Testing a 2-RDM bound against second-order perturbation theory: 6 electrons in 5 orbitals of cyclopropylamine with its N–H5 and N–H6 bonds stretched to 1.65 Å

Cyclopropylamine (C₃H₇N, SMILES NC1CC1, with its heavy atoms numbered from the left), with its N–H5 and N–H6 bonds stretched from 1.01 to 1.65 Å. Bond lengths in Å: N–C2 1.43. We keep 6 electrons in 5 localized RHF/cc-pVDZ orbitals, and freeze the other 26. Filled in the mean field: 1 = σ(N–C2), 2 = σ(N–H6), 3 = sp(N). Empty: 4 = σ*(N–H6), 5 = σ*(N–C2).

H = Σ h_pq E_pq + ½ Σ (pq|rs)(E_pq E_rs − δ_qr E_ps), where E_pq = a_p†a_q + b_p†b_q, and a and b annihilate up and down electrons. Our bounds are for this finite model, defined by these rounded integrals, with h_pq = h_qp, (pq|rs) = (qp|rs) = (rs|pq) and all others zero. Repulsion integrals under 12 were replaced by their mean field. All energies are in millihartree.
h11 = −3496, h22 = −2690, h33 = −3272, h44 = −2431, h55 = −2276, h12 = −104, h13 = −236, h14 = −18, h15 = −473, h23 = −124, h24 = −613, h25 = −2, h34 = −34, h35 = −45, h45 = 7
(11|11) = 785, (11|22) = 422, (11|33) = 504, (11|44) = 430, (11|55) = 686, (22|22) = 527, (22|33) = 452, (22|44) = 522, (22|55) = 388, (33|33) = 785, (33|44) = 476, (33|55) = 490, (44|44) = 554, (44|55) = 400, (55|55) = 671
(12|12) = 28, (13|13) = 20, (14|14) = 25, (15|15) = 165, (23|23) = 36, (24|24) = 178, (25|25) = 15, (34|34) = 44, (35|35) = 32, (45|45) = 19
(11|13) = 14, (11|15) = 62, (11|23) = −14, (11|24) = 153, (11|25) = 24, (11|34) = −18, (11|35) = 44, (22|12) = 32, (22|14) = 24, (22|15) = 83, (22|23) = 37, (22|24) = 27, (22|34) = 34, (33|13) = 24, (33|14) = −15, (33|15) = 130, (33|24) = 172, (33|25) = −23, (33|35) = −24, (33|45) = −38, (44|12) = 22, (44|14) = 17, (44|15) = 97, (44|23) = 26, (44|24) = 19, (44|34) = 28, (55|15) = 13, (55|24) = 137, (55|25) = 21, (55|35) = 37
(12|14) = 25, (12|15) = 17, (12|23) = 13, (12|34) = 16, (12|45) = 17, (13|15) = 19, (13|35) = 15, (14|23) = 14, (14|25) = 13, (14|34) = 17, (14|45) = 19, (15|24) = 60, (15|25) = −12, (15|35) = −12, (23|34) = 38, (23|35) = −16, (25|45) = 14, (34|35) = −16

To see why a bound on the energy E of the lowest singlet is loose, we weaken the correlation. Let F = Σ ε_p n_p, where ε is the diagonal of the Fock matrix, and replace H by F + λ(H − F). Does the bound get the energy right to second order in λ, and which conditions make it do so? The variational 2-RDM (two-electron reduced density matrix) lower bound, or bootstrap, is a semidefinite program. Its unknowns are the one- and two-body moments (expectation values), and it minimizes ⟨H⟩ under conditions that the true state meets. The moments that it finds, the minimizer, need not be those of any state. They can be taken real, and averaged over spin rotations. We start with the sum rules ⟨N⟩ = 6, ⟨E_pq N⟩ = 6⟨E_pq⟩ and ⟨S²⟩ = 0, and with ⟨O†O⟩ ≥ 0 for every O that removes two electrons (the P condition), adds two (Q) or moves one (G). At each step we try further conditions, shortlist them by their results, and from that list keep the cheapest that gains at least two thirds as much as the best, as λ → 0 when we aim at weak coupling and otherwise at λ = 1.

For orbital 1, say, α1 = a1†a1, β1 = b1†b1, α1′ = 1 − α1, n1 = E11, m1 = 2 − n1, S1 is its spin, and z1, s1 and d1 project on zero, single and double occupation. A configuration lists the number of electrons in each orbital. The upper bound comes from a trial state, here the lowest singlet eigenvector, at −11542.277. Its main configurations, with their weights rounded down, are 22200 92.3%, 20220 6.0%, 02202 0.57%, 21120 0.31%, 11211 0.24%, 22110 0.14%. Numbers are computed in floating point unless they are called proved. Proved bounds are rounded outwards. Unproved energies and gains can be off by 1 in their last digit, as we round them so that they add up. Working uses the printed numbers, an expectation value given without working uses the unrounded moments, and a 0 may be a small number rounded.

The ε_p = h_pp + Σ_i [2(pp|ii) − (pi|pi)], summed over filled i, are −907, −479, −631, 178 and 640. The mean-field determinant has ⟨H⟩ = −11475.
Second-order perturbation theory lowers the energy by λ² times the sum over excitations of a squared matrix element divided by the rise in F. That is 178²/1314 ≈ 24.11 for 22→44, 165²/3094 ≈ 8.80 for 11→55, 4(13² − 13·60 + 60²)/2204 ≈ 5.42 for 12→45, 44²/1618 ≈ 1.20 for 33→44, 32²/2542 ≈ 0.40 for 33→55, 2·17²/1894 ≈ 0.31 for 13→44, 25²/2170 ≈ 0.29 for 11→44, 2·16²/2080 ≈ 0.25 for 33→45 and 0.33 for the rest, which add up to 41.11.

At λ = 1, ½ and ¼, the lowest singlet's energy less the determinant's, divided by λ², is −67.277, −50.337 and −45.149. The gaps that P, Q and G leave, divided by λ², are 2.319, 1.381 and 1.127. Their limit as λ → 0 comes from another semidefinite program, for the first- and second-order changes in the moments, and is 0.959. It isn't zero, so P, Q and G get even the second-order energy wrong.

Step 1. We aim at weak coupling, and look at λ = ¼, with the lowest eigenvector there as the trial state. We show a few of the moments, rounded, in units of 10⁻⁵. We mostly pick ones that differ a lot from the trial state's, or that a test below depends on.
moment | meaning | trial state | minimizer
z2 | σ(N–H6) empty | 147 | 150
z3 | sp(N) empty | 7 | 8
m1m2 | holes in σ(N–C2) times holes in σ(N–H6) | 16 | 38
m1n4 | holes in σ(N–C2) times electrons in σ*(N–H6) | 21 | 52
n4n5 | electrons in σ*(N–H6) times electrons in σ*(N–C2) | 17 | 52
S3·S5 | spin correlation of sp(N) and σ*(N–C2) | 0 | 2
E51² | a pair from σ(N–C2) to σ*(N–C2) | −2880 | −3034
Against the trial state, the minimizer changes the terms of H that move no electrons by +0.074. Among the others, it saves most on moving a pair from σ(N–C2) to σ*(N–C2) (−0.064), then a pair from σ(N–H6) to σ*(N–H6) (−0.029).
With K = n4 + n5 electrons excited, ⟨K(K − 1)⟩/⟨K⟩ would be 1 for double excitations alone. It is 1.00 in the trial state and 1.19 in the minimizer, whose excitations come in larger bunches.

To leading order, a double excitation's probability is the square of its amplitude, the moment that moves two electrons from given filled to given empty spin orbitals. So the sum of those squares, divided by half the number of excited electrons, should be at most 1 to that order. It is 0.998 in the trial state and 1.018 in the minimizer, which gets more amplitude than it pays for in excited electrons.

To find the numbered tests, we scan thousands of simple inequalities at the minimizer, and pick a few that it breaks, favouring short ones with a large estimated gain.

(1) W = S3·S4 − 3 S3·S5 vanishes unless sp(N) has an unpaired electron. If only orbital 4 has one too, W ≥ −¾, and if only 5 has, W ≥ −¾. If both have, W is −½ in the quartet and ½ ± ½√13 in the doublets. So, rounding down, W ≥ −(11/8) s3.
⟨(11/8) s3 + S3·S4 − 3 S3·S5⟩ = (11/8)(2) + (−1) − 3(2) = −4.25, which is impossible. The trial state gives 2.1.

Erdahl's T2 condition is ⟨O†O + OO†⟩ ≥ 0 for any sum O of products of a creator followed by two annihilators. The three-body terms cancel.
(2) This tests the amplitude for moving two electrons from σ(N–C2) and σ*(N–H6) to σ(N–H6) and σ*(N–C2) with the T2 operators u = b2†a2a4, v = b2†a1a5 and w = b1†a2a5, writing (u,v) for ⟨u†v + vu†⟩.
(u,u) = ⟨α2β2′α4 + α2′β2α4′⟩ = ⟨½ m2 − z2 + ⅔ S2·S4⟩ = ½(314) − 150 + ⅔(−10) ≈ 0.3
(v,v) = ⟨α1β2′α5 + α1′β2α5′⟩ = ⟨½ m1 − ¼ m1m2 − ¼ m1n5 + ¼ m2n5 + ⅓ S1·S2 + ⅓ S1·S5 + ⅓ S2·S5⟩ = ½(63) − ¼(38) − ¼(111) + ¼(40) + ⅓(−4) + ⅓(−10) + ⅓(4) ≈ 0.9
(w,w) = ⟨β1′α2α5 + β1α2′α5′⟩ = ⟨½ m2 − ¼ m1m2 + ¼ m1n5 − ¼ m2n5 + ⅓ S1·S2 + ⅓ S1·S5 + ⅓ S2·S5⟩ = ½(314) − ¼(38) + ¼(111) − ¼(40) + ⅓(−4) + ⅓(−10) + ⅓(4) ≈ 162
(u,v) = ⟨a1†a5†a4a2⟩ = ⟨⅙ E12E54 − ⅙ E52E14⟩ = ⅙(−13) − ⅙(−13) = 0
(u,w) = ⟨−a5†b2†b1a4⟩ = ⟨−⅓ E21E54 − ⅙ E51E24⟩ = −⅓(−110) − ⅙(129) ≈ 15.2
(v,w) = ⟨−a2†b2†b1a1⟩ = ⟨−½ E21²⟩ = −½(35) = −17.5
For O = 7u − 5v − w, (O,O) = 49(0.3) + 25(0.9) + 162 − 70(0) − 14(15.2) + 10(−17.5) ≈ −189, which is impossible. The trial state gives 41.

T1 is like T2, but for products of three annihilators. T2′ extends T2 by letting each of its two squares add its own single annihilators, on any of the same orbitals, to O. Three sets in braces give the orbitals for each of O's three factors. Doublet or quartet limits O to that spin.
A condition's cost is its number of Lagrange multipliers: one for an equation or inequality, and r(r + 1)/2 for each spin block with r rows, which makes 1000 for P, Q and G.
Several candidates are chosen in advance, with each factor on all the filled or all the empty orbitals. They include two blocks of T2′ that we already expect, together, to get the second order right. To search for good orbitals for another condition, we estimate the gains of many choices at the λ that we look at, solve with up to three of the most promising, and list the best at that λ. Other candidates may just take the orbitals of a numbered test. In all we solve with 15 conditions, and list 12.
condition | cost | gap/λ² at 1 | at ½ | at ¼ | as λ → 0
(2) with any coefficients | 6 | 2.313 | 1.125 | 0.830 | 0.700
quartet T1 | 55 | 2.319 | 1.381 | 1.127 | 0.959
(1) for every choice of orbitals | 60 | 2.299 | 1.357 | 1.109 | 0.937
T2 on {4,5}†{1,2,3}{1,2,3} | 192 | 2.319 | 1.381 | 1.127 | 0.959
T2′ on {1,2,3}†{4,5}{4,5} | 259 | 1.533 | 0.655 | 0.429 | 0.303
T2 on {4,5}†{1,2,3}{4,5} | 378 | 1.925 | 0.841 | 0.622 | 0.510
T2′ on {4,5}†{1,2,3}{1,2,3} | 427 | 1.847 | 0.765 | 0.457 | 0.251
T2′ on {1,2,3,4}†{5}{1,2,5} | 501 | 1.837 | 0.961 | 0.771 | 0.666
T2′ on {1,2,4}†{2,5}{1,2,5} | 573 | 1.750 | 0.880 | 0.752 | 0.691
T1 on {3,5}{1,2,3,4}{1,2,4,5} | 573 | 1.335 | 0.682 | 0.512 | 0.421
T2′ on {1,2,3}†{4,5}{4,5} plus T2′ on {4,5}†{1,2,3}{1,2,3} | 686 | 1.369 | 0.464 | 0.195 | 0.000
T2 on {1,2,3}†{1,2,3}{4,5} | 837 | 1.625 | 0.517 | 0.294 | 0.205
The cheapest that gets the second order right, to these digits, is T2′ on {1,2,3}†{4,5}{4,5} plus T2′ on {4,5}†{1,2,3}{1,2,3}. We keep T2′ on {1,2,3}†{4,5}{4,5}.

Step 2. We aim at weak coupling, and look at λ = ¼, with the lowest eigenvector there as the trial state. The unit is now 10⁻⁶.
moment | meaning | trial state | minimizer
d5 | σ*(N–C2) doubly occupied | 229 | 245
n5 | electrons in σ*(N–C2) | 627 | 608
m1n4 | holes in σ(N–C2) times electrons in σ*(N–H6) | 208 | 597
n4n5 | electrons in σ*(N–H6) times electrons in σ*(N–C2) | 170 | 562
E53² | a pair from sp(N) to σ*(N–C2) | −6628 | −8798
⟨K(K − 1)⟩/⟨K⟩ is 1.22, against 1.00 in the trial state.

The ratio of squared amplitudes to excited pairs is now 0.998.

(3) The spin of σ*(N–C2) can't pair fully with σ(N–C2) and σ*(N–H6) at once. They have spin j ≤ 1, and its product with a spin ½ is at least −(j + 1)/2. So S5·(S1 + S4) ≥ −s5.
⟨s5 + S1·S5 + S4·S5⟩ = 118 + (−102) + (−49) = −33, which is impossible. The trial state gives 14.3.

(4) The spin of σ(N–C2) can couple to σ*(N–C2) only while that holds one electron, and S1·S5 is −¾ in a singlet and ¼ in a triplet. So S1·S5 ≥ −¾ s5.
⟨¾ s5 + S1·S5⟩ = ¾(118) + (−102) = −13.5, which is impossible. The trial state gives 16.4.

Braces limit O to some orbitals. We can ask that a few orbitals have a positive reduced density matrix, with only the electron numbers and spins that the other orbitals can complete. Its higher moments are new unknowns, shared with any other condition on those orbitals.
We solve with 14 conditions, and list 9.
condition | cost | gap/λ² at 1 | at ½ | at ¼ | as λ → 0
(4) for every choice of orbitals | 20 | 1.533 | 0.651 | 0.406 | 0.254
(3) for every choice of orbitals | 30 | 1.529 | 0.642 | 0.422 | 0.300
T1 on {1,2,3}{1,2,3}{4,5} | 192 | 1.358 | 0.475 | 0.281 | 0.195
T2 on {4,5}†{1,2,3}{4,5} | 378 | 1.376 | 0.458 | 0.240 | 0.143
T2 on {1,4,5} | 423 | 1.410 | 0.570 | 0.341 | 0.215
T2′ on {4,5}†{1,2,3}{1,2,3} | 427 | 1.369 | 0.464 | 0.195 | 0.000
density matrix of {1,2,4,5} | 475 | 0.306 | 0.044 | 0.009 | 0.000
doublet T2 on {2,4,5}†{1,5}{1,2,4,5} | 666 | 1.125 | 0.342 | 0.200 | 0.136
T2′ on {2,4,5}†{4,5}{1,2,5} | 981 | 1.074 | 0.278 | 0.135 | 0.072
The cheapest that gets the second order right, to these digits, is T2′ on {4,5}†{1,2,3}{1,2,3}. We keep T2′ on {4,5}†{1,2,3}{1,2,3}.

Step 3. We aim at full strength, and look at λ = 1. The unit is now 10⁻⁴.
moment | meaning | trial state | minimizer
m1n4 | holes in σ(N–C2) times electrons in σ*(N–H6) | 50 | 118
m1n5 | holes in σ(N–C2) times electrons in σ*(N–C2) | 287 | 322
n4n5 | electrons in σ*(N–H6) times electrons in σ*(N–C2) | 53 | 140
E41E45 | electrons from σ(N–C2) to σ*(N–H6) and from σ*(N–C2) to σ*(N–H6) | 0 | −25
E51E42 | electrons from σ(N–C2) to σ*(N–C2) and from σ(N–H6) to σ*(N–H6) | −816 | −931
Against the trial state, the minimizer changes the terms of H that move no electrons by +2.52. Among the others, it saves most on moving two electrons from σ(N–C2) and σ(N–H6) to σ*(N–H6) and σ*(N–C2) (−1.42), then a pair from sp(N) to σ*(N–H6) (−0.52).

(5) This tests the amplitude for moving two electrons from σ(N–C2) and σ*(N–C2) to σ*(N–H6) with the T2 operators u = b5†a4a5, v = b4†a1a5 and w = b5†a1a4.
(u,u) = ⟨α4α5β5′ + α4′α5′β5⟩ = ⟨½ n5 − d5 + ⅔ S4·S5⟩ = 3
(v,v) = ⟨α1β4′α5 + α1′β4α5′⟩ = ⟨½ n5 + ¼ m1n4 − ¼ m1n5 − ¼ n4n5 + ⅓ S1·S4 + ⅓ S1·S5 + ⅓ S4·S5⟩ = 3
(w,w) = ⟨α1α4β5′ + α1′α4′β5⟩ = ⟨½ n4 − ¼ m1n4 + ¼ m1n5 − ¼ n4n5 + ⅓ S1·S4 + ⅓ S1·S5 + ⅓ S4·S5⟩ = 694
(u,v) = ⟨−a4†b4†b5a1⟩ = ⟨−½ E41E45⟩ = 13
(u,w) = ⟨−a5†a1α4 + a5†a1β5⟩ = ⟨½ E51n5 − ⅙ E51n4 + ⅙ E41E54⟩ = 21
(v,w) = ⟨−a5†b5†b4a4⟩ = ⟨−½ E54²⟩ = −31
For O = 13u − 12v − w, (O,O) = 169(3) + 144(3) + 694 − 312(13) − 26(21) + 24(−31) = −3713, which is impossible. The trial state gives 1739.

(6) This tests the amplitude for moving a pair from σ(N–C2) to sp(N) with the T1 operators u = a1b1a5, v = a1a5b5 and w = a3b3a5.
(u,u) = ⟨α1β1α5 + α1′β1′α5′⟩ = ⟨½ n5 + z1 − ½ m1n5⟩ = ½(193) + 70 − ½(322) = 5.5
(v,v) = ⟨α1α5β5 + α1′α5′β5′⟩ = ⟨½ m1 + d5 − ½ m1n5⟩ = ½(171) + 83 − ½(322) = 7.5
(w,w) = ⟨α3β3α5 + α3′β3′α5′⟩ = ⟨½ n5 + z3 − ½ m3n5⟩ = ½(193) + 23 − ½(71) = 84
(u,v) = ⟨b5†b1α1′ − b5†b1α5⟩ = ⟨−½ E51n5 + ½ E51m1⟩ = −½(22) + ½(14) = −4
(u,w) = ⟨a3†b3†b1a1⟩ = ⟨½ E31²⟩ = ½(45) = 22.5
(v,w) = ⟨−a1†b5†b3a3⟩ = ⟨−½ E13E53⟩ = −½(0) = 0
For O = 4u + 2v − w, (O,O) = 16(5.5) + 4(7.5) + 84 + 16(−4) − 8(22.5) − 4(0) = −42, which is impossible. The trial state gives 87.

We solve with 8 conditions, and list 7.
condition | cost | gap/λ² at 1 | at ½ | at ¼ | as λ → 0
(6) with any coefficients | 6 | 1.356 | 0.458 | 0.192 | 0.000
quartet T1 | 55 | 1.369 | 0.464 | 0.195 | 0.000
density matrix of {1,4,5} | 91 | 1.199 | 0.365 | 0.151 | 0.000
T1 on {1,2,3}{1,2,3}{4,5} | 192 | 1.283 | 0.371 | 0.147 | 0.000
density matrices of {1,2,5}, {1,3,5}, {1,4,5} and {2,4,5} | 364 | 1.040 | 0.228 | 0.072 | 0.000
T2 on {4,5}†{1,2,3}{4,5} | 378 | 1.311 | 0.365 | 0.138 | 0.000
density matrix of {1,2,4,5} | 475 | 0.306 | 0.044 | 0.009 | 0.000
We keep the density matrix of {1,2,4,5}.

Step 4. We aim at full strength, and look at λ = 1.
moment | meaning | trial state | minimizer
m1m3 | holes in σ(N–C2) times holes in sp(N) | 7 | 15
n4n5 | electrons in σ*(N–H6) times electrons in σ*(N–C2) | 53 | 66
S3·S4 | spin correlation of sp(N) and σ*(N–H6) | −11 | −13
E51² | a pair from σ(N–C2) to σ*(N–C2) | −1565 | −1579
E51E42 | electrons from σ(N–C2) to σ*(N–C2) and from σ(N–H6) to σ*(N–H6) | −816 | −835
Against the trial state, the minimizer changes the terms of H that move no electrons by +0.87. Among the others, it saves most on moving a pair from σ(N–C2) to σ*(N–C2) (−0.23), then two electrons from σ(N–C2) and σ(N–H6) to σ*(N–H6) and σ*(N–C2) (−0.19), then an electron from σ(N–C2) to sp(N) (−0.15).

We solve with 8 conditions, and list 4.
condition | cost | gap/λ² at 1 | at ½ | at ¼ | as λ → 0
T2 on {4,5}†{1,2,3}{4,5} | 378 | 0.302 | 0.044 | 0.009 | 0.000
density matrix of {1,2,3,4} | 475 | 0.060 | 0.007 | 0.001 | 0.000
T2′ on {1,2,3} | 606 | 0.306 | 0.044 | 0.009 | 0.000
T2′ on {1,2,3,4,5}†{1,3}{1,2,3,4} | 2810 | 0.196 | 0.027 | 0.006 | 0.000
We keep the density matrix of {1,2,3,4}.

At λ = 1 the gap is now 0.060, and the error in the second-order energy has gone from 0.959 to 0.000. Leaving out each addition in turn would lose 0.000, 0.000, 0.824 and 0.246 at λ = 1. For comparison, P, Q and G would leave 0.696 with all of T1 at a cost of 875, or 0.022 with all of T2′ at a cost of 10455.

For the conditions that we kept, the Lagrange multipliers write H as a constant plus terms with nonnegative expectation values (a sum-of-squares certificate, too long to print). Rounding them and the trial state, checking in exact arithmetic and rounding the result outwards proves −11542.338 ≤ E ≤ −11542.277.
Evaluating the certificate in the trial state shows where the remaining gap is, rounded so as to add up: 0.009 in P, 0.009 in Q, 0.030 in G, 0.001 in T2′ on {1,2,3}†{4,5}{4,5}, 0.005 in the density matrix of {1,2,4,5} and 0.006 in the density matrix of {1,2,3,4}. The other condition has under 0.001.